Is there a complete gap above band 3 of a tetragonal lattice with space group P4₂22?

An atom in the infinite continuum has H = −∇² + V with

V = 0.6 (cos x + cos y) − (cos x cos z − cos y cos z) + 2.5 sin x sin y sin z.

The coordinates are the phases bᵢ·r of the cell's reciprocal basis, so ∇² = ∂x² + ∂y² + 0.75∂z², with energies in units of ħ²b₁²/2m. Reciprocal vectors G = (h, j, l) have integer entries, and |G|² = h² + j² + 0.75l². Bound Δ = min E₄(k) − max E₃(k), over the whole Brillouin zone of the primitive cell.

Bounds are rounded outwards (lower ones down, upper ones up), and squared distances are rounded up. Percentages and bounds on Δ come from the printed numbers, unless marked “before rounding” or “by slope”.

Term by term V ≥ −(0.6×2 + 1×2 + 2.5×1) = −5.7, and subdividing the cell proves V ≥ v = −2.65. Treated as separate oscillators (uncertified), the wells give no gap above band 3, to the digits shown.

well at (in units of π) | per primitive cell | V | curvatures κ | quanta √(2κ) | lowest level
(0.58, 1.42, 1/2) | 4 | −2.64 | 0.938, 2.36, 3.47 | 1.37, 2.17, 2.63 | 0.45
(0, 1, 0) | 2 | −2.00 | 0.400, 1.50, 1.60 | 0.894, 1.73, 1.79 | 0.21

Symmetry and time reversal leave 1/16 of the zone, a polyhedron with corners Γ = (0, 0, 0), Z = (0, 0, 1/2), X = (1/2, 0, 0), R = (1/2, 0, 1/2), M = (1/2, 1/2, 0) and A = (1/2, 1/2, 1/2), where |k|² ≤ 11/16. Plane waves up to a cutoff give upper bounds. On the rest H(k) ≥ d(G) = (|G| − |k|max)² − 2.65. If every d exceeds 0.2, subtracting Σ V|G⟩⟨G|V/(d − 0.2) over them (Schur) gives a lower matrix, whose levels below 0.2 are lower bounds at every k. Where a coarse search puts the edges, the two matrices give:

G² up to | waves | least d | E₃ at (0, 0, 1/4) | E₄ at (1/2, 1/2, 1/4)
3 | 29 | (√4 − 0.829)² − 2.65 ≈ −1.3 | ≤ 0.192, no lower bound | ≤ 0.082, no lower bound
5.75 | 81 | (√6.75 − 0.829)² − 2.65 ≈ 0.5 | [−0.297, 0.075] | [−0.364, −0.081]
9.75 | 147 | (√10 − 0.829)² − 2.65 ≈ 2.8 | [0.0360, 0.0458] | [−0.148, −0.127]
14.75 | 277 | (√15.75 − 0.829)² − 2.65 ≈ 7.2 | [0.04237, 0.04289] | [−0.13665, −0.13580]
20 | 455 | (√20.75 − 0.829)² − 2.65 ≈ 11.2 | [0.042629, 0.042641] | [−0.136330, −0.136303]

With 455 waves, the symmetry points and corners show that Δ ≤ −0.1 − 0.032 = −0.132:

k | levels for V = 0 | lower bands, roughly | E₃ | E₄
Γ | 0, 3/4 (×2), 1 (×4) | −0.69, −0.15 | [−0.064, −0.063] | [0.073, 0.074]
Z | 3/16 (×2), 19/16 (×8) | −0.54, −0.54 | [0.032, 0.034] | [0.145, 0.146]
X | 1/4 (×2), 1 (×4) | −0.60, −0.34 | [−0.023, −0.022] | [0.056, 0.057]
R | 7/16 (×4) | −0.51, −0.34 | [−0.323, −0.322] | [0.062, 0.063]
M | 1/2 (×4) | −0.46, −0.31 | [−0.314, −0.313] | [−0.015, −0.014]
A | 11/16 (×8) | −0.39, −0.31 | [−0.307, −0.306] | [−0.101, −0.100]

In between, use that H(k) − |k|² is affine in k. Cut the domain into eight cells and freeze the three lowest states of each centre. Their top Ritz value is at least E₃ and convex in k, so the corners prove E₃ ≤ 0.228:

corners (worst 6 cells) | top Ritz value there
(1/4, 1/4, 1/4), Z, R, A | −0.076, 0.228, −0.216, −0.166
Γ, Z, R, (1/4, 1/4, 1/4) | 0.219, 0.172, −0.154, −0.067
(1/4, 1/4, 0), X, M, (1/4, 1/4, 1/4) | −0.090, 0.152, −0.218, −0.036
Γ, X, (1/4, 0, 1/4), (1/4, 1/4, 1/4) | 0.150, 0.093, −0.074, −0.036
(1/4, 1/4, 1/4), X, M, A | −0.042, 0.130, −0.172, −0.051
Γ, X, (1/4, 1/4, 0), (1/4, 1/4, 1/4) | 0.119, 0.091, −0.022, −0.011

For E₄, cut the domain afresh, and in each cell add to the lower matrix a large multiple of the projector on the centre's three lowest states. That has rank three, so the least eigenvalue μ is still at most E₄. For any point c, μ − |k − c|² is concave in k, so its least value at the corners bounds the whole cell. With rounded entries this gives E₄ ≥ −0.229:

corners (worst 6 cells) | μ there | c | squared distance to c | least difference
(1/4, 1/4, 1/4), X, R, A | −0.054, 0.006, 0.026, −0.194 | (0.5, 0.36, 0.36) | 0.084, 0.227, 0.145, 0.035 | −0.229
(1/4, 1/4, 1/4), (1/2, 1/4, 1/4), (1/2, 1/2, 1/4), A | −0.049, −0.073, −0.207, −0.171 | (0.5, 0.5, 0.28) | 0.126, 0.064, 0.001, 0.037 | −0.208
Γ, X, M, (1/4, 1/4, 1/4) | −0.059, −0.016, −0.090, −0.109 | (0.27, 0.27, 0) | 0.146, 0.126, 0.106, 0.048 | −0.205
(1/4, 1/4, 1/4), Z, R, A | −0.042, 0.089, 0.027, −0.175 | (0.38, 0.38, 0.5) | 0.081, 0.289, 0.159, 0.029 | −0.204
(1/4, 1/4, 1/4), (1/2, 1/4, 1/4), M, (1/2, 1/2, 1/4) | −0.133, −0.123, −0.043, −0.146 | (0.39, 0.39, 0.25) | 0.040, 0.032, 0.072, 0.025 | −0.173
Γ, Z, R, (1/4, 1/4, 1/4) | −0.089, 0.125, −0.020, −0.052 | (0.21, 0, 0.21) | 0.078, 0.108, 0.148, 0.066 | −0.168

Conversely, E₃ ≥ 0.053319 at about (0, 0, 0.141) and E₄ ≤ −0.178496 at about (0.500, 0.500, 0.308), both found by the bisection below, so Δ ≤ −0.231815. The slack is the distance to that, as a share of its size. Now bisect the worst cell repeatedly, each half keeping its parent's bound if that is better. Here the corner values and distances aren't rounded. For comparison, the last column uses only that √(E + 2.65) has slope at most 1 in k, with at least as many cells.

cells | max E₃ ≤ | min E₄ ≥ | Δ ≥ | slack | time | Δ ≥, by slope
3 + 3 | 0.365 | −0.353 | −0.718 | 210% | 1.9 s | −2.909
8 + 8 | 0.228 | −0.226 | −0.454 | 96% | 6.9 s | −2.170
40 + 40 | 0.086 | −0.180 | −0.266 | 15% | 44 s | −1.249
200 + 200 | 0.053335 | −0.178529 | −0.231864 | 0.021% | 220 s | −0.699

So −0.231864 ≤ Δ ≤ −0.231815, and the bands overlap. Before rounding, the cutoff's uncertainty in the two levels behind the upper bound makes up 86% of this interval. Discarding the cells whose bounds rule them out puts the maximum within 0.003 of (0, 0, 0.141) and the minimum within 0.002 of (0.5, 0.5, 0.308), up to symmetry, so the overlap is indirect. The symmetry points and corners alone overestimate Δ by at least −0.101 − 0.034 + 0.2318 = 0.0968.

The same proof at other depths gives:

V scaled by | max E₃ | min E₄ | Δ
0.5 | [0.699, 0.700] | [0.359, 0.360] | [−0.341, −0.339]
1 | [0.053319, 0.053335] | [−0.178529, −0.178496] | [−0.231864, −0.231815]
1.5 | [−0.677, −0.676] | [−0.836, −0.835] | [−0.160, −0.158]
2 | [−1.459, −1.457] | [−1.576, −1.574] | [−0.119, −0.115]